A donor in a parabolic well and a parallel magnetic field

The confinement has ω_x = 0.5, and B = 2 lies along z. In effective atomic units and without spin, H = ½(p + A)² + 0.125x² − 1/r, with A = (0, 2x, 0). Enclose E, the lowest level with odd parity under (x, y) → (−x, −y) and even parity under z → −z, in the 3D continuum.

Bounds, including intermediate ones, are rounded outwards (lower ones down, upper ones up). Gaps and percentages come from the printed numbers.

Expanded, H = H₀ − 1/r with H₀ = ½p² + 2.125x² + 2x p_y. Its normal modes have Ω⁴ − 4.25Ω² = 0, or Ω = 0 and 2.062, and motion along z is free. So its spectrum in the sector starts at E₀ ≈ 1.031.

By the diamagnetic inequality, 0.35(p + A)² − 1/r ≥ −0.5/0.7. The rest of H is at least 0.3297, so E ≥ −0.3846. Giving 0.027p² to the attraction puts its level n = 2 at −0.125/0.054. Then H₀ − 0.027p² has Ω⁴ − 4.0205Ω² = 0, or Ω = 0 and 2.005, so it's at least 1.0025. Together, E ≥ −1.3124. From above, the trial function r e^(−λr) with nℓ, m = 2p, −1 has ⟨H⟩ = 0.5λ² − 0.5λ − 1 + 6.375/λ², and λ = 2 gives E ≤ 1.5938.

To prove E ≥ ε, show that H − ε has no negative eigenvalue. For a share t of the kinetic energy, write H − ε = [t(p² + λ²)/2 − 1/r] + W. The bracket is diagonal in the Sturmians, which are Coulomb functions with the common exponent λ and ⟨1/r⟩ = 1. Its entries are tλn − 1, with n = radial nodes + ℓ + 1, so only the first few are negative. If W ≥ 0, then W ≥ WP(PWP)⁻¹PW for any projector P (Aronszajn), and with P on a few Sturmians that leaves a finite matrix.

Now P takes all Sturmians with n ≤ N. The upper bound is Rayleigh–Ritz's in the same shells, with its own λ, and both are checked in interval arithmetic.
N | functions | λ | t | lower | upper | gap/binding | seconds, given λ
2 | 2 | 7 | 0.053 | −0.30 | 1.29 | 3.0 | 0.01
3 | 4 | 5.5 | 0.055 | 0.13 | 1.05 | 1.7 | 0.02
4 | 10 | 5.5 | 0.048 | 0.25 | 0.75 | 0.93 | 0.01
6 | 28 | 5.5 | 0.042 | 0.37 | 0.572 | 0.38 | 0.02
8 | 60 | 5.5 | 0.039 | 0.420 | 0.518 | 0.18 | 0.03
11 | 140 | 5.5 | 0.036 | 0.459 | 0.4978 | 0.072 | 0.08
15 | 336 | 5.5 | 0.034 | 0.4856 | 0.4926 | 0.013 | 0.4
17 | 480 | 4 | 0.054 | 0.4899 | 0.4922 | 0.0043 | 0.8
With E₀ ≈ 1.03078, the binding energy obeys 0.5385 ≤ E₀ − E ≤ 0.5409, and relative gaps use its lower end. The earlier lower bounds fall short of the best upper one by 163% (diamagnetic inequality) and 335% (shared kinetic energy).

Keeping only the lowest angular momenta, at N = 11 and the same λ, with t searched afresh:
max ℓ | its weight in ψ at N = 17 (uncertified) | lower | upper
1 | 0.7687 | 0.26 | 0.92
3 | 0.1837 | 0.39 | 0.61
5 | 0.0376 | 0.436 | 0.527
7 | 0.0079 | 0.456 | 0.504

The best Ritz function's moments (uncertified), with the first trial's in brackets, are ⟨1/r⟩ ≈ 0.726 (1.00), ⟨x²⟩ ≈ 0.630 (0.750), ⟨y²⟩ ≈ 1.17 (0.750), ⟨z²⟩ ≈ 1.31 (0.375) and ⟨L_z⟩ ≈ −0.563 (−1.00).

Other levels, bounded the same way:
sector | level | lower | upper | level − E ≥ | ≤
even m, even in z | 1 | 0.01722 | 0.01779 | −0.47498 | −0.47211

Varying B:
B | E₀ | binding at least | at most
0.7 | 0.4301 | 0.30906 | 0.31000
1.4 | 0.7433 | 0.4473 | 0.4493
2 | 1.031 | 0.5385 | 0.5409
2.8 | 1.422 | 0.634 | 0.651